A band-filling lower bound for the Hubbard model on the Kekulé honeycomb lattice at n = 2/3

Spin-½ electrons move on an infinite two-dimensional lattice with sites A, B, C, D, E and F in each cell. Each cell's bonds, with the far end's cell offset in brackets, are of two types:
  α (in hexagons): A–B, A–F, B–C, C–D, D–E, E–F, with t = 1
  β (between hexagons): A–D(1,0), B–E(0,1), F–C(1,−1), with t = 0.7
Each site has three bonds.

  H = −Σ_bonds t T_ij + Σ_sites U d_i,

with T_ij = Σ_σ (c†_iσ c_jσ + h.c.), n_i = n_i↑ + n_i↓ and d_i = n_i↑ n_i↓. Here U = 5. There are n = 2/3 electrons per site, or 4 per cell, and e is the ground-state energy per site. How well does Pauli's principle for the Hubbard operators bound e?

Bounds are rounded outwards (lower ones down, upper ones up). Gaps and percentages come from the printed numbers.

All sites are equivalent, so a ground state averaged over lattice symmetries and spin rotations has ⟨n_iσ⟩ = 1/3. Split c_σ into ξ_σ = c_σ(1 − n_−σ) and η_σ = c_σ n_−σ. Their mean anticommutators are 2/3 and 1/3, with no cross term. On a site Σ_σ η†η = 2d and ξ†η = 0, so for any μ and λ, H − μN is a quadratic form in (ξ, η). Each level ε of the hopping matrix gives it the block [[ε − μ, ε − λ], [ε − λ, ε − μ + 2.5]]. Since 0 ≤ A†A ≤ {A, A†} for any sum A of these operators, the matching block of occupations lies between 0 and diag(2/3, 1/3). Its least energy f is the sum of the negative eigenvalues of that diagonal matrix times the form's block. They solve E² − τE + D = 0, with τ the product's trace and D its determinant. With both spins,
  e ≥ (2/3)μ + 2 avg f(ε),
where avg is the mean over the levels.

At wave vector k the levels solve ε⁶ − 7.47ε⁴ + (12.6603 − 3.78 cos k₁ − 3.78 cos k₂ − 3.78 cos(k₁ − k₂))ε² − 6.959649 + 3.2802 cos k₁ + 3.2802 cos k₂ − 0.98 cos(k₁ + k₂) + 3.2802 cos(k₁ − k₂) − 0.98 cos(2k₁ − k₂) − 0.98 cos(k₁ − 2k₂) = 0. Let w sum the products of t over the walks of j steps from A to each site. By j:
    1: 1 on B, F; 0.7 on D(1,0). Σw² = 2.49.
    2: 2.49 on A; 1 on C, E; 0.7 on E(0,1), C(1,−1), C(1,0), E(1,0). Σw² = 10.1601.
    3: 3.98 on B, F; 3.143 on D(1,0); 2 on D; 1.19 on F(0,1), B(1,−1); 0.7 on F(−1,1), B(0,−1), D(0,1), D(1,−1), B(1,0), F(1,0). Σw² = 51.331449.
    4: 10.1601 on A; 6.47 on C, E; 4.676 on E(0,1), C(1,−1), C(1,0), E(1,0); 1.4 on A(−1,0), A(1,0); 1.19 on A(−1,1), A(0,−1), A(0,1), A(1,−1); 0.7 on E(−1,1), C(0,−1), C(0,1), E(1,−1); 0.49 on E(1,1), C(2,−1). Σw² ≈ 286.43.
The moment M_j = avg ε^j is (−1)^j w at the start, and M_2j = Σw². So M_2 = 2.49, M_4 = 10.1601, M_6 = 51.331449 and M_8 ≈ 286.43, and odd ones vanish. Numbers marked ≈ are rounded from exact fractions, which the later steps use.

A site's |t| add up to 2.7, so x = ε/2.7 lies in [−1, 1], and any polynomial p(x) ≤ f there gives a bound. It suffices that p ≤ 0, p ≤ τ and p² − τp + D ≥ 0, which exact root isolation confirms. The mean of x^j is M_j/2.7^j, shown rounded where it is long.
  μ = −0.1, λ = −1: τ = ε + 14/15, D = (7/45)ε − 37/225, p = −0.993x² + 0.892x − 0.201, and −1/15 + 2(−0.201 − 0.993 × 83/243) gives e ≥ −1.1471.
  μ = −0.5, λ = −1.4: τ = ε + 4/3, D = (7/45)ε − 23/225, p = 0.071x⁴ + 0.421x³ − 0.887x² + 0.471x − 0.077, and −1/3 + 2(−0.077 − 0.887 × 83/243 + 0.071 × 0.19118) gives e ≥ −1.0662.
  μ = −0.5, λ = −1.3: τ = ε + 4/3, D = 0.2ε − 19/450, p = −0.085x⁶ − 0.436x⁵ + 0.33x⁴ + 0.916x³ − 1.076x² + 0.359x − 0.038, and −1/3 + 2(−0.038 − 1.076 × 83/243 + 0.33 × 0.19118 − 0.085 × 0.13250) gives e ≥ −1.0408.
For the last, with each entry rounded from its exact value:
ε | τ | D | roots | f | p
−2.7 | −1.367 | −0.582 | −1.708, 0.341 | −1.708 | −1.708
−2.025 | −0.692 | −0.447 | −1.099, 0.407 | −1.099 | −1.106
−1.35 | −0.017 | −0.312 | −0.567, 0.550 | −0.567 | −0.568
−0.675 | 0.658 | −0.177 | −0.205, 0.864 | −0.205 | −0.208
0 | 1.333 | −0.042 | −0.031, 1.364 | −0.031 | −0.038
0.675 | 2.008 | 0.093 | 0.047, 1.961 | 0 | −0.0003
1.35 | 2.683 | 0.228 | 0.088, 2.596 | 0 | −0.007
2.025 | 3.358 | 0.363 | 0.112, 3.247 | 0 | −0.002
2.7 | 4.033 | 0.498 | 0.127, 3.906 | 0 | −0.030

Upper bounds come from trial states. Uncorrelated sites, filled at random so as to minimize just the on-site terms, have energy 0. A Hartree–Fock state in a doubled cell (local spins up to 0.33, hardly any net spin, densities that differ by up to 0.22 on equivalent sites) gives e ≤ −0.7104. Separate strips holding 8/9 of the bonds, in matrix-product states of bond dimension 120, give e ≤ −0.8117. A gap is the distance from a lower bound to −0.8117, relative to the energy 0.8117 gained over the uncorrelated sites.

Higher degrees use longer walks:
highest degree allowed | μ | λ | lower bound | gap | seconds
2 | −0.1 | −1 | −1.1471 | 41% | 0.2
4 | −0.5 | −1.4 | −1.0662 | 31% | 0.2
6 | −0.5 | −1.3 | −1.0408 | 28% | 0.2
8 | −0.5 | −1.3 | −1.0332 | 27% | 0.3
12 | −0.5 | −1.3 | −1.0328 | 27% | 0.4
16 | −0.46 | −1.3 | −1.0321 | 27% | 0.4
24 | −0.45 | −1.3 | −1.0317 | 27% | 0.7

Bounding the two parts of H separately gives −1.1947 for the free band (at degree 24) and 0 for the on-site term, a gap of 47%. The table's last row closes 43% of that. With λ = μ, so that no multiple of ξ†η = 0 is added to H − μ Σ c†c, degree 24 gives −1.1026 in place of −1.0317.

Anderson's bound instead spreads one cell of H − μN over equivalent terms of an operator h on the sites A00 B00 C00 D01 E01 F01, numbered from 1, and takes its lowest level over all particle numbers. Sites are named by position, so B10 is site B of cell (1,0). The best weights, at μ = 0, round to
  h = −6(T_12 + T_23 + T_45 + T_56)/4 − 2.1 T_25 + 9.19(d_1 + d_3 + d_4 + d_6)/4 + 20.81(d_2 + d_5)/2 + 0.09(n_1 + n_3 + n_4 + n_6)/4 − 0.09(n_2 + n_5)/2.
With 0, 1, 2, … electrons the lowest levels are about 0.00, −3.44, −5.62, −6.28, −6.726, −6.05, −5.31, −3.25, −1.22, 2.50, 6.74, 17.11, 30.00. The proved minimum gives e ≥ −6.7256/6 ≥ −1.1210.
Below, n varies, and new upper bounds are from mean-field states.
n | separate parts | degree 24 | cluster | upper bound
1/4 | −0.5852 | −0.5756 | −0.6395 | −0.5056
1/2 | −0.9970 | −0.9239 | −1.0188 | −0.7334
2/3 | −1.1947 | −1.0317 | −1.1210 | −0.8117
3/4 | −1.2770 | −1.0107 | −1.0565 | −0.6641
1 | −1.4456 | −0.7064 | −0.7197 | −0.4697
The cluster never beats the degree-24 bound here.

Result: −1.0317 ≤ e ≤ −0.8117, a gap of 27%. The lower bound comes from band filling at degree 24, by a separate certificate that is not shown. The best mean-field energy found, −0.7104, is too high by 0.1013 to 0.3213.